A Schur complement for Rydberg atoms with blockade on a graph of five sites and five bonds

The bonds ⟨ij⟩ are 1–2, 1–3, 2–4, 3–4, 4–5. Each atom is 0 or 1 (excited, at energy δ), and bonded atoms are never both excited. Each allowed flip has amplitude −g. Enclose the lowest eigenvalue E₀ for
  (a) g = 1; δ = −3
  (b) g = 1; δ = 4
  (c) g = 1; δ = 2

Bounds, including intermediate ones, are rounded outwards (lower ones down, upper ones up). Percentages come from the rounded numbers as printed.

(a) No off-diagonal element is positive, so by Perron–Frobenius some ground state is nonnegative and has every symmetry. Up to the site permutation (2 3), the amplitudes (with their weights) are ψ₁ on 00000 (1), ψ₂ on 10000 (1), ψ₃ on 01000 (2), ψ₄ on 00010 (1), ψ₅ on 00001 (1), ψ₆ on 10010 (1), ψ₇ on 10001 (1), ψ₈ on 01100 (1), ψ₉ on 01001 (2), ψ₁₀ on 01101 (1). The weight w counts the configurations that share an amplitude. H is symmetric for the squared norm Σ wψ², and ⟨H⟩ = Σ wψ(Hψ)/Σ wψ². On the amplitudes, H acts as
  (Hψ)₁ = −ψ₂ − 2ψ₃ − ψ₄ − ψ₅
  (Hψ)₂ = −ψ₁ − 3ψ₂ − ψ₆ − ψ₇
  (Hψ)₃ = −ψ₁ − 3ψ₃ − ψ₈ − ψ₉
  (Hψ)₄ = −ψ₁ − 3ψ₄ − ψ₆
  (Hψ)₅ = −ψ₁ − 3ψ₅ − ψ₇ − 2ψ₉
  (Hψ)₆ = −ψ₂ − ψ₄ − 6ψ₆
  (Hψ)₇ = −ψ₂ − ψ₅ − 6ψ₇
  (Hψ)₈ = −2ψ₃ − 6ψ₈ − ψ₁₀
  (Hψ)₉ = −ψ₃ − ψ₅ − 6ψ₉ − ψ₁₀
  (Hψ)₁₀ = −ψ₈ − 2ψ₉ − 9ψ₁₀

Single out ψ₁₀, which has the lowest diagonal entry. Call its index a, and write Hₐₖ for the coefficient of ψₖ in (Hψ)ₐ. The block Q of the other amplitudes has no positive off-diagonal element. So for any positive vector u, it exceeds the diagonal matrix of the ratios dₖ = (Qu)ₖ/uₖ by a sum of squares. Eliminating those amplitudes then proves H ≥ E, if E is below every dₖ and Σₖ HₐₖHₖₐ/(dₖ − E) ≤ Hₐₐ − E. With u = (1, …, 1) the ratios are −5, −6, −6, −5, −7, −8, −8, −8, −8, and E = −10.31 passes:
  1/(−8 + 10.31) + 2/(−8 + 10.31) ≤ 1.2988 ≤ −9 + 10.31 = 1.31.

With u = (1, 1, 1, 1, 1, 1, 1, 2, 2) the ratios are −5, −6, −8, −5, −9, −8, −8, −7, −7, and E = −10 passes:
  1/(−7 + 10) + 2/(−7 + 10) ≤ 1.0000 ≤ −9 + 10 = 1.

For an upper bound, ψ = (1, 0, 3, 0, 3, 0, 1, 9, 9, 29) has Hψ = (−9, −2, −28, −1, −29, 0, −9, −89, −89, −288) and ⟨H⟩ = (−9 − 168 − 87 − 9 − 801 − 1602 − 8352)/(1 + 18 + 9 + 1 + 81 + 162 + 841) = −3676/371 ≤ −9.9083. Second-order perturbation theory, Hₐₐ − Σₖ HₐₖHₖₐ/(Hₖₖ − Hₐₐ), gives −9 − 1/3 − 2/3 = −10, within the bounds.

Hence −10 ≤ E₀ ≤ −9.9083, a gap of 10% of the trial energy's depth below the best unsymmetrized configuration (at −9). Numerically (uncertified) E₀ ≈ −9.9105, so the lower bound has 98% of the slack.

(b) Now
  (Hψ)₁ = −ψ₂ − 2ψ₃ − ψ₄ − ψ₅
  (Hψ)₂ = −ψ₁ + 4ψ₂ − ψ₆ − ψ₇
  (Hψ)₃ = −ψ₁ + 4ψ₃ − ψ₈ − ψ₉
  (Hψ)₄ = −ψ₁ + 4ψ₄ − ψ₆
  (Hψ)₅ = −ψ₁ + 4ψ₅ − ψ₇ − 2ψ₉
  (Hψ)₆ = −ψ₂ − ψ₄ + 8ψ₆
  (Hψ)₇ = −ψ₂ − ψ₅ + 8ψ₇
  (Hψ)₈ = −2ψ₃ + 8ψ₈ − ψ₁₀
  (Hψ)₉ = −ψ₃ − ψ₅ + 8ψ₉ − ψ₁₀
  (Hψ)₁₀ = −ψ₈ − 2ψ₉ + 12ψ₁₀

Single out ψ₁. With u = (1, …, 1) the ratios are 2, 2, 3, 1, 6, 6, 5, 5, 9, and E = −1.49 passes:
  1/(2 + 1.49) + 2/(2 + 1.49) + 1/(3 + 1.49) + 1/(1 + 1.49) ≤ 1.4840 ≤ 1.49.

With u = (3, 3, 3, 3, 1, 1, 1, 1, 1) the ratios are 10/3, 10/3, 11/3, 3, 2, 2, 1, 1, 9, and E = −1.13 passes:
  1/(10/3 + 1.13) + 2/(10/3 + 1.13) + 1/(11/3 + 1.13) + 1/(3 + 1.13) ≤ 1.1228 ≤ 1.13.

For an upper bound, ψ = (23, 5, 5, 5, 5, 1, 1, 1, 1, 0) has Hψ = (−25, −5, −5, −4, −6, −2, −2, −2, −2, −3) and ⟨H⟩ = (−575 − 25 − 50 − 20 − 30 − 2 − 2 − 2 − 4)/(529 + 25 + 50 + 25 + 25 + 1 + 1 + 1 + 2) = −710/659 ≤ −1.0773. Second-order perturbation theory gives −1/4 − 1/2 − 1/4 − 1/4 = −1.25, provably too low.

Hence −1.13 ≤ E₀ ≤ −1.0773, a gap of 4.9% of the trial energy's depth below the best unsymmetrized configuration (at 0). Numerically E₀ ≈ −1.0802, so the lower bound has 94% of the slack.

(c) Now
  (Hψ)₁ = −ψ₂ − 2ψ₃ − ψ₄ − ψ₅
  (Hψ)₂ = −ψ₁ + 2ψ₂ − ψ₆ − ψ₇
  (Hψ)₃ = −ψ₁ + 2ψ₃ − ψ₈ − ψ₉
  (Hψ)₄ = −ψ₁ + 2ψ₄ − ψ₆
  (Hψ)₅ = −ψ₁ + 2ψ₅ − ψ₇ − 2ψ₉
  (Hψ)₆ = −ψ₂ − ψ₄ + 4ψ₆
  (Hψ)₇ = −ψ₂ − ψ₅ + 4ψ₇
  (Hψ)₈ = −2ψ₃ + 4ψ₈ − ψ₁₀
  (Hψ)₉ = −ψ₃ − ψ₅ + 4ψ₉ − ψ₁₀
  (Hψ)₁₀ = −ψ₈ − 2ψ₉ + 6ψ₁₀

Single out ψ₁. With u = (1, …, 1) the ratios are 0, 0, 1, −1, 2, 2, 1, 1, 3, and E = −2.4 passes:
  1/(0 + 2.4) + 2/(0 + 2.4) + 1/(1 + 2.4) + 1/(−1 + 2.4) ≤ 2.2585 ≤ 2.4.

With u = (4, 4, 4, 5, 2, 2, 2, 2, 1) the ratios are 1, 1, 3/2, 4/5, 0, −1/2, −1/2, −1, 0, and E = −1.78 passes:
  1/(1 + 1.78) + 2/(1 + 1.78) + 1/(3/2 + 1.78) + 1/(4/5 + 1.78) ≤ 1.7717 ≤ 1.78.

For an upper bound, ψ = (23, 8, 8, 7, 9, 3, 3, 3, 3, 1) has Hψ = (−40, −13, −13, −12, −14, −3, −5, −5, −6, −3) and ⟨H⟩ = (−920 − 104 − 208 − 84 − 126 − 9 − 15 − 15 − 36 − 3)/(529 + 64 + 128 + 49 + 81 + 9 + 9 + 9 + 18 + 1) = −1520/897 ≤ −1.6945. Second-order perturbation theory gives −1/2 − 1 − 1/2 − 1/2 = −2.5, provably too low.

Hence −1.78 ≤ E₀ ≤ −1.6945, a gap of 5.0% of the trial energy's depth below the best unsymmetrized configuration (at 0). Numerically E₀ ≈ −1.6969, so the lower bound has 97% of the slack.